O(4) quantum rotors on the sodalite net

Each site of the infinite sodalite net (the corners and edges of space-filling truncated octahedra) has a unit vector n with 4 components, whose squared angular momentum L² has levels l(l + 2). A site has 4 neighbours.
H = ½ Σ L_i² − 8 Σ_⟨ij⟩ n_i·n_j.
Bound the ground-state energy per site, e.

Bounds are rounded outwards (lower ones down, upper ones up). Gaps come from the printed bounds.

Write the coupling as −16n·γn, where the matrix γ has 1/4 on bonds. Then −1 ≤ γ ≤ 1, and dropping L² gives e ≥ −16. Next give each bond the share |γ_ij| of its ends' kinetic energy. Its ground state is rotation invariant, and there it is |γ_ij| times the pendulum L² − 32 cos θ, with cos θ = n_i·n_j, which is tridiagonal on the zonal harmonics C_l, since cos θ C_l = ((l + 2)C_(l+1) + l C_(l−1))/(2l + 2). Its off-diagonal entries are negative, so putting any positive numbers in place of the C_l bounds it by the least ratio of a row's value to its C_l. Successive ratios C_l/C_(l−1) = 0.667, 0.514, 0.401, 0.318, 0.26, 0.269, 1, 1, … give at least −21.35. The shares add up to ½ per site, so e ≥ −10.675.

Completing a square gives L_i² ≥ div F_i − F_i² for any tangent field F_i. For a matrix B = b(γ), let F_i be the part of (Bn)_i tangent to the sphere, and s = n_i·(Bn)_i. Then L_i² ≥ 3(B_ii − s) + s² − (Bn)_i², and s² − 3s ≥ −9/4. What is left of H is a quadratic form in unit vectors, which its extreme eigenvalue bounds, so
e ≥ (3/2) tr b − 9/8 − ½ max(b² + 32γ),
with the trace taken per site and the maximum over −1 ≤ γ ≤ 1. Closed walks give tr γ² = 4/4² = 1/4, tr γ⁴ = 32/4⁴ and tr γ⁶ = 312/4⁶, while tr γ = tr γ³ = tr γ⁵ = 0.
b = 4.42 − 3.62γ has tr b = 4.42 and b² + 32γ = 19.5364 − 0.0008γ + 13.1044γ² ≤ 32.642, so e ≥ −10.816.
b = 5.59 − 3.43γ − 1.81γ² has tr b = 5.1375 and b² + 32γ = 31.2481 − 6.3474γ − 8.4709γ² + 12.4166γ³ + 3.2761γ⁴ ≤ 32.125, so e ≥ −9.482.
b = 5.66 − 2.83γ − 1.55γ² − 1.06γ³ has tr b = 5.2725 and b² + 32γ = 32.0356 − 0.0356γ − 9.5371γ² − 3.2262γ³ + 8.4021γ⁴ + 3.286γ⁵ + 1.1236γ⁶ ≤ 32.049, so e ≥ −9.241.
The spherical model's b = √(32 − 32γ) has tr b ≥ 5.4334 by Gauss quadrature, so e ≥ −8.975, which is the spin-wave energy less 9/8, but for rounding and the error of that quadrature.

From above, independent rotors with |ψ|² = exp(κ cos θ) have ⟨cos θ⟩ = m(κ) = I₂(κ)/I₁(κ) and energy (3/8)κm − 16m². At κ = 10, m = 0.854185 and e ≤ −8.470. The bound from a Jastrow state, |ψ|² = exp(−0.24 × potential energy), is only −2.663.

The table collects the lower bounds, by the degree of b. Gaps to −8.470 are relative to the best trial state's zero-point energy, −8.470 + 16 = 7.530.
method | e ≥ | gap | seconds
single bonds | −10.675 | 29% | –
degree 1 | −10.816 | 31% | 0.006
degree 2 | −9.482 | 13% | 0.009
degree 3 | −9.241 | 10% | 0.01
degree 5 | −9.053 | 7.7% | 0.03
degree 8 | −8.993 | 6.9% | 0.07
square root | −8.975 | 6.7% | 0.09
So −8.975 ≤ e ≤ −8.470. Second-order perturbation theory gives −(2 × 64)/12 ≈ −10.667, below the proved floor. Spin waves give −16 + 3/2 × 5.434 ≈ −7.85, above a trial state.

With the coupling scaled, and the better lower bound's gap relative to the size of the upper bound:
factor | e ≥ (bonds) | e ≥ (square root) | e ≤ | state | gap
1/8 | −0.551 | −0.244 | −0.136 | Jastrow | 79%
1/4 | −1.67 | −1.05 | −0.74 | product | 42%
1/2 | −4.43 | −3.37 | −2.96 | product | 14%
2 | −24.20 | −21.60 | −20.95 | product | 3.1%
4 | −52.70 | −48.83 | −47.97 | product | 1.8%
16 | −233.00 | −224.53 | −223.00 | product | 0.69%